Is there a gap in a qutrit chain with the moves 01 ↔ 10 and 02 ↔ 11?

Each site of an infinite chain has the states |0⟩, |1⟩, |2⟩, and H = Σhᵢ, where hᵢ acts on 2 consecutive sites as P₁ + P₂ + P₃, with orthogonal projectors on
P₁: |01⟩ − 2|10⟩
P₂: 3|02⟩ − |11⟩
P₃: |20⟩
Bound Δ, the infimum of the positive spectrum over all finite defects and domain walls between zero-energy states.

All bounds are rounded outwards (lower ones down, upper ones up). The percentage width comes from the printed bounds.

The moves conserve the count N(1) + 2N(2). Up to period 3, the repeating patterns on which no term acts are 0, 2, 12 and 122.

Upper bounds. H maps a finite defect in such patterns only to other shapes and positions of it, and any positive level among these is at least Δ (z is the Bloch phase per step, tried at ±1). A search of hundreds of defects for low levels gave these examples:
- …222 022 000… and …222 112 000… form a closed class, which stays in place. On it 10H = [[29,−3], [−3,11]]. Here the lowest level is (20 − 3√10)/10 ≤ 1.052.
- …000 1 000… only hops, in steps of 1. On it 5H = 5 − 2z − 2z⁻¹. At z = 1 this is 1/5.
- …222 0 222… and …222 11 222… form a closed class, which stays in place. On it 10H = [[19,−3], [−3,1]]. Here the lowest level is (10 − 3√10)/10 ≤ 0.05132.
- …000 1 1212… reaches more than 1000 shapes. Keeping 3, 10, 40, 200, 1000 of them, always adding the narrowest neighbour (widths up to 2, 4, 5, 6, 8), and minimizing ⟨H²⟩/⟨H⟩, which ignores zero modes, gives Δ ≤ 0.502, 0.103, 0.0552, 0.0403, 0.0171.

On 3 sites, h₁+h₂ splits the strings on which it acts into connected classes:
001 010 100: [[1,−2,0], [−2,5,−2], [0,−2,4]]/5, eigenvalues 0, 3/5, 7/5
002 011 020 101 110: [[9,−3,0,0,0], [−3,3,0,−4,0], [0,0,19,0,−3], [0,−4,0,10,−4], [0,0,−3,−4,9]]/10, characteristic polynomial (x − 1)(2500x⁴ − 10000x³ + 12100x² − 4200x + 9), eigenvalues 0.00216, 0.595, 1, 1.41, …
012 021 102 111: [[2,0,−4,0], [0,9,0,−3], [−4,0,17,−3], [0,−3,−3,2]]/10, characteristic polynomial x(x − 1)(100x² − 200x + 27), eigenvalues 0, (10 − √73)/10, 1, (10 + √73)/10
022 112: [[9,−3], [−3,1]]/10, eigenvalues 0, 1
120 (and 2 more with this spectrum): 1
201 210: [[6,−2], [−2,4]]/5, characteristic polynomial 5x² − 10x + 4, eigenvalues (5 − √5)/5, (5 + √5)/5
202 211: [[19,−3], [−3,1]]/10, characteristic polynomial 10x² − 20x + 1, eigenvalues (10 − 3√10)/10, (10 + 3√10)/10

Lower bounds. Let εₘ be the least nonzero level of m consecutive terms with open ends. Terms more than 1 apart commute, so their products are ≥ 0, and ‖h‖ ≤ 1. Squaring the block and adding its translates, as Knabe did, then gives Δ ≥ (mεₘ − 1)/(m − 1), which no length below makes positive. More flexibly, a semidefinite program makes Σᵢⱼhᵢhⱼ/(m − |i − j|) − γΣhᵢ/m + Y⊗1 − 1⊗Y ≥ 0 on the block, where Y acts on the excited states of m − 1 terms, within each class of strings that they connect. Over all translates Y cancels and only distant products are missing, so H² ≥ γH and Δ ≥ γ.
m | largest matrix | εₘ ≥ | in the class of | unknowns in Y | γ | seconds
2 | 5 | 0.00215 | 002 | 3 | fails (≈ −0.94) | 0.03
3 | 12 | 0.00178 | 0022 | 34 | fails (≈ −0.080) | 0.06
4 | 30 | 0.00178 | 00222 | 237 | fails (≈ −0.0074) | 0.2
5 | 76 | 0.00178 | 002221 | 1526 | 0.00116 | 3
6 | 196 | 0.00178 | 0022212 | – | not run | 0.3

What mattered at m = 5. Each version of that inequality is limited by a worst block state (uncertified), whose products at distance 0, 1, … add up to about the best γ, in units of its energy. With Y = 0 it has ≈0, <1, 3, 50, 47% of its energy on successive terms, whereas Y forces equal shares.
version | % of its energy in the leading parts of h | products by distance | γ
Y = 0 | P₂: 49, P₃: 45, P₁: 6 | 1.000, −1.251, 0.005, 0.0003, ≈0 | none
no products beyond distance 1 | P₂: 47, P₃: 40, P₁: 13 | 1.000, −1.281 | none
full | P₂: 40, P₁: 30, P₃: 30 | 1.0000, −1.1128, 0.1073, 0.0062, 0.0004 | 0.00116

So 0.00116 ≤ Δ ≤ 0.0171, a width of 93% of the upper bound.